Order of two Bloch levels at Γ in a body-centred orthorhombic lattice with space group Ibca

A particle in the infinite continuum has H = −∇² + V, with

V = 3 C₁ − 3 C₂ + 4 C₃
C₁ = cos 2x
C₂ = sin 2x cos y sin z
C₃ = sin x sin 2y cos z

The coordinates are the phases bᵢ·r of the conventional cell's reciprocal basis, so ∇² = ∂x² + 1.5∂y² + 2∂z², with energies in units of ħ²b₁²/2m. Reciprocal vectors G = (h, j, l) have integer entries with h + j + l even, and |G|² = h² + 1.5j² + 2l².

At Bloch vector k = (0, 0, 0), sector A is even under (x, y, z) → (−x, −y, −z), and odd under (−x, y, z + π) and (x, y + π, −z). Sector B is odd under (−x, y, z + π), (x + π, −y, z) and (x, y + π, −z). Bound their lowest levels, E_A and E_B, and Δ = E_B − E_A.

Bounds are rounded outwards (lower ones down, upper ones up). Percentages and bounds on Δ come from the printed numbers.

Term by term V ≥ −(3×1 + 3×1 + 4×1) = −10, and subdividing the cell proves V ≥ v = −7.01.

Sector A has symmetrized waves of kinetic energy 2.5, 3.5, 7.5, …, of which 13 are needed.

function | kinetic energy t | mean square
f₁ = sin x sin y | 2.5 | 1/4
f₂ = cos y cos z | 3.5 | 1/4
f₃ = cos 2x cos y cos z | 7.5 | 1/8
f₄ = cos x sin 2y sin z | 9 | 1/8
f₅ = sin 3x sin y | 10.5 | 1/4
f₆ = sin x sin y cos 2z | 10.5 | 1/8
f₇ = sin 2x sin 2z | 12 | 1/4
f₈ = sin x sin 3y | 14.5 | 1/4
f₉ = cos 3y cos z | 15.5 | 1/4
f₁₀ = cos 3x sin 2y sin z | 17 | 1/8
f₁₁ = sin 2x cos 2y sin 2z | 18 | 1/8
f₁₂ = cos 2x cos 3y cos z | 19.5 | 1/8
f₁₃ = sin x sin 3y cos 2z | 22.5 | 1/8

C₁f₁ = −(1/2) f₁ + (1/2) f₅
C₂f₁ = (1/4) f₄ − (1/4) f₁₀
C₃f₁ = (1/4) f₂ − (1/4) f₃ − (1/4) f₉ + (1/4) f₁₂
Vf₁ = −1.5 f₁ + f₂ − f₃ − 0.75 f₄ + 1.5 f₅ − f₉ + 0.75 f₁₀ + f₁₂
C₁f₂ = f₃
C₂f₂ = (1/4) f₇ + (1/4) f₁₁
C₃f₂ = (1/4) f₁ + (1/4) f₆ + (1/4) f₈ + (1/4) f₁₃
Vf₂ = f₁ + 3 f₃ + f₆ − 0.75 f₇ + f₈ − 0.75 f₁₁ + f₁₃

So f₁ has energy θ = 2.5 − 1.5 = 1, and squared couplings (after normalization) w₂ = 1² = 1, w₃ = 1²/2 = 0.5, w₄ = 0.75²/2 = 0.28125, w₅ = 1.5² = 2.25, w₉ = 1² = 1, w₁₀ = 0.75²/2 = 0.28125 and w₁₂ = 1²/2 = 0.5. Orthogonal to f₁ and f₂, H ≥ t + v ≥ 7.5 − 7.01 = 0.49. So E = −1.42 is a lower bound if the Schur complement of H − E on f₁ and f₂ is nonnegative. Each other function lowers that by at most the product of its couplings over t + v − E, which leaves 1/4 × [[a, b], [b, c]], with
a = 2.42 − 0.5/1.91 − 0.28125/3.41 − 2.25/4.91 − 1/9.91 − 0.28125/11.41 − 0.5/13.91 ≥ 1.455
c = 4.92 − 4.5/1.91 − 0.5/4.91 − 0.5625/6.41 − 1/8.91 − 0.28125/12.41 − 0.5/16.91 ≥ 2.209
|b| = |1 + 1.5/1.91| ≤ 1.786
As a > 0 and ac ≥ b², E_A ≥ −1.42. From above, f₁ + u f₂ has energy (1 + 2 u + 3.5 u²)/(1 + u²), and u = −0.35 gives E_A ≤ 0.65.

Sector B starts at t = 2.5, 3, 3.5, …, of which 13 are needed.

function | t | mean square
g₁ = sin x cos y | 2.5 | 1/4
g₂ = cos x sin z | 3 | 1/4
g₃ = sin y cos z | 3.5 | 1/4
g₄ = cos 2x sin y cos z | 7.5 | 1/8
g₅ = cos x cos 2y sin z | 9 | 1/8
g₆ = sin 3x cos y | 10.5 | 1/4
g₇ = sin x cos y cos 2z | 10.5 | 1/8
g₈ = cos 3x sin z | 11 | 1/4
g₉ = sin 3y cos z | 15.5 | 1/4
g₁₀ = cos 3x cos 2y sin z | 17 | 1/8
g₁₁ = sin 2x sin 2y sin 2z | 18 | 1/8
g₁₂ = sin 3x cos y cos 2z | 18.5 | 1/8
g₁₃ = cos 2x sin 3y cos z | 19.5 | 1/8

C₁g₁ = −(1/2) g₁ + (1/2) g₆
C₂g₁ = (1/4) g₂ + (1/4) g₅ − (1/4) g₈ − (1/4) g₁₀
C₃g₁ = (1/4) g₃ − (1/4) g₄ + (1/4) g₉ − (1/4) g₁₃
Vg₁ = −1.5 g₁ − 0.75 g₂ + g₃ − g₄ − 0.75 g₅ + 1.5 g₆ + 0.75 g₈ + g₉ + 0.75 g₁₀ − g₁₃
C₁g₂ = (1/2) g₂ + (1/2) g₈
C₂g₂ = (1/4) g₁ + (1/4) g₆ − (1/4) g₇ − (1/4) g₁₂
C₃g₂ = (1/4) g₁₁
Vg₂ = −0.75 g₁ + 1.5 g₂ − 0.75 g₆ + 0.75 g₇ + 1.5 g₈ + g₁₁ + 0.75 g₁₂

Here θ = 2.5 − 1.5 = 1, and w₂ = 0.75² = 0.5625, w₃ = 1² = 1, w₄ = 1²/2 = 0.5, w₅ = 0.75²/2 = 0.28125, w₆ = 1.5² = 2.25, w₈ = 0.75² = 0.5625, w₉ = 1² = 1, w₁₀ = 0.75²/2 = 0.28125 and w₁₃ = 1²/2 = 0.5. Keeping g₁ and g₂, with E = −3.76 below 3.5 − 7.01:
a = 4.76 − 1/0.25 − 0.5/4.25 − 0.28125/5.75 − 2.25/7.25 − 0.5625/7.75 − 1/12.25 − 0.28125/13.75 − 0.5/16.25 ≥ 0.077
c = 8.26 − 0.84375/7.25 − 2.25/7.75 − 0.5/14.75 − 0.28125/15.25 ≥ 7.8
|b| = |−0.75 + 1.125/7.25 − 1.125/7.75| ≤ 0.74
As a > 0 and ac ≥ b², E_B ≥ −3.76. From above, g₁ + u g₂ has energy (1 − 1.5 u + 4.5 u²)/(1 + u²), and u = 0.21 gives E_B ≤ 0.85.

So far −4.41 ≤ Δ ≤ 2.27, which leaves the order open. Now let P project on a sector's n functions of least kinetic energy, listed above or not. Ritz's upper bound ignores the rest. Schur's lower bound keeps the couplings to them, but lowers V to −7.01 among them. Aronszajn's lowers W = V + 7.01 ≥ 0 to WP(PWP)⁻¹PW, and also bounds the second level, which Temple's inequality needs.

sector | n | Ritz (upper) | Schur | Aronszajn | Temple | (upper − best lower)/splitting | time
A | 1 | 1.00 | −3.76 | −3.55 | no bound | 3954% | 4 ms
A | 3 | 0.35 | −0.55 | −0.40 | −2.58 | 652% | 4 ms
A | 7 | 0.10 | −0.16 | −0.13 | −0.86 | 200% | 4 ms
A | 17 | −0.0590 | −0.0682 | −0.0677 | −0.1279 | 7.6% | 5 ms
A | 39 | −0.06575 | −0.06615 | −0.06614 | −0.07101 | 0.34% | 8 ms
A | 89 | −0.0660952 | −0.0660964 | −0.0660964 | −0.0661224 | 0.0010% | 17 ms
B | 1 | 1.00 | −4.20 | −4.03 | no bound | 4371% | 4 ms
B | 3 | 0.53 | −1.46 | −0.97 | −26.56 | 1303% | 4 ms
B | 7 | 0.05 | −0.37 | −0.32 | −1.30 | 321% | 5 ms
B | 17 | −0.164 | −0.187 | −0.186 | −0.300 | 19% | 5 ms
B | 39 | −0.18078 | −0.18124 | −0.18123 | −0.18668 | 0.39% | 8 ms
B | 88 | −0.1811824 | −0.1811839 | −0.1811839 | −0.1812149 | 0.0013% | 17 ms

Hence −0.1150887 ≤ Δ ≤ −0.1150860, and B is lower. The table's percentages take the splitting as 0.11508735. Among all the levels at this k (uncertified), E_A is band 3 and E_B is band 2.

First-order perturbation theory gives Δ = 0, missing the splitting. Second order gives 1 − 1/1 − 0.5/5 − 0.28125/6.5 − 2.25/8 − 1/13 − 0.28125/14.5 − 0.5/17 ≈ −0.5503 for A, which is provably too low, by about 421% of |Δ|. For B it gives 1 − 0.5625/0.5 − 1/1 − 0.5/5 − 0.28125/6.5 − 2.25/8 − 0.5625/8.5 − 1/13 − 0.28125/14.5 − 0.5/17 ≈ −1.7414, which is provably too low, by about 1356% of |Δ|.

Against E_B ≈ −0.181, at n = 7 the Ritz value, 0.043, is 0.224 too high and the Schur bound, −0.364, is 0.183 too low. The omitted part of the state has mean kinetic energy 15 and mean potential −1.6 (uncertified), where the bound assumes −7.01. Giving every omitted function the least of their kinetic energies, 11, makes the Schur bound −0.654, which multiplies its error by 2.6. Using the floor −10 instead makes the Schur bound −0.779, which multiplies its error by 3.3.